An off-centre donor in a flat parabolic wire and a perpendicular magnetic field

The confinement has ω_x = 2, and B = 2 lies along z. In effective atomic units and without spin, H = ½(p + A)² + 2(x − 0.5)² − 1/r, with A = (0, 2x). Enclose E, the second level, in the 2D continuum.

Bounds, including intermediate ones, are rounded outwards (lower ones down, upper ones up). Gaps and percentages come from the printed numbers.

Expanded, H = H₀ − 1/r with H₀ = ½p² + 4x² − 2x + 2x p_y + 0.5. Its normal modes have Ω⁴ − 8Ω² = 0, or Ω = 0 and 2.828. So its spectrum starts at E₀ ≈ 1.414.

Giving 0.13p² to the attraction puts its level n = 3/2 at −(2/9)/0.26. Then H₀ − 0.13p² has Ω⁴ − 5.92Ω² = 0, or Ω = 0 and 2.4331; and a classical minimum of −13/48, so it's at least 0.9457. Together, E ≥ 0.0909.

To prove E ≥ ε, show that H − ε has at most one negative eigenvalue. For a share t of the kinetic energy, write H − ε = [t(p² + λ²)/2 − 1/r] + W. The bracket is diagonal in the Sturmians, which are Coulomb functions with the common exponent λ and ⟨1/r⟩ = 1. Its entries are tλn − 1, with n = radial nodes + |m| + ½, so only the first few are negative. If W ≥ 0, then W ≥ WP(PWP)⁻¹PW for any projector P (Aronszajn), and with P on a few Sturmians that leaves a finite matrix.

Now P takes all Sturmians with n ≤ N. The upper bound is Rayleigh–Ritz's in the same shells, with its own λ, and both are checked in interval arithmetic.
N | functions | λ | t | lower | upper | gap/binding | seconds, given λ
3/2 | 4 | 2.8 | 0.18 | 0.43 | 2.1 | 2.8 | 0.01
5/2 | 9 | 2.8 | 0.16 | 0.55 | 1.45 | 1.5 | 0.01
9/2 | 25 | 2.5 | 0.156 | 0.68 | 1.01 | 0.55 | 0.02
13/2 | 49 | 2.5 | 0.145 | 0.751 | 0.876 | 0.21 | 0.03
19/2 | 100 | 3 | 0.107 | 0.779 | 0.822 | 0.071 | 0.06
27/2 | 196 | 4 | 0.065 | 0.8002 | 0.8111 | 0.018 | 0.08
39/2 | 400 | 4 | 0.065 | 0.80877 | 0.80961 | 0.0014 | 0.3
51/2 | 676 | 5 | 0.0439 | 0.809469 | 0.809533 | 1.1e-4 | 2
With E₀ ≈ 1.4142136, the binding energy obeys 0.604680 ≤ E₀ − E ≤ 0.604745, and relative gaps use its lower end. The earlier lower bound falls short of the best upper one by 119% (shared kinetic energy). For a host like CdTe (mass 0.1, permittivity 10) the energy unit is 27.2 meV, so this level lies about 16.4 meV below E₀ at 47.0 T.

Keeping only the lowest angular momenta, at N = 27/2 and the same λ, with t searched afresh:
max abs(m) | its weight in ψ at N = 51/2 (uncertified) | lower | upper
0 | 0.1054 | −0.3 | 4.6
1 | 0.5138 | 0.45 | 1.59
2 | 0.2786 | 0.55 | 1.18
3 | 0.0746 | 0.67 | 0.93
4 | 0.0096 | 0.68 | 0.899

The best Ritz function's moments (uncertified) are ⟨1/r⟩ ≈ 0.969, ⟨x²⟩ ≈ 0.471, ⟨y²⟩ ≈ 1.78, ⟨x⟩ ≈ 0.478 and ⟨L_z⟩ ≈ −0.599.

Other levels, bounded the same way:
sector | level | lower | upper | level − E ≥ | ≤
all states | 1 | −1.20062 | −1.20047 | −2.01016 | −2.00993

Varying a factor on the confining frequencies:
factor | E₀ | binding at least | at most
0.3 | 1.044 | 0.86472 | 0.86476
0.7 | 1.221 | 0.69742 | 0.69763
1 | 1.414 | 0.60468 | 0.60475
1.4 | 1.720 | 0.5178 | 0.5224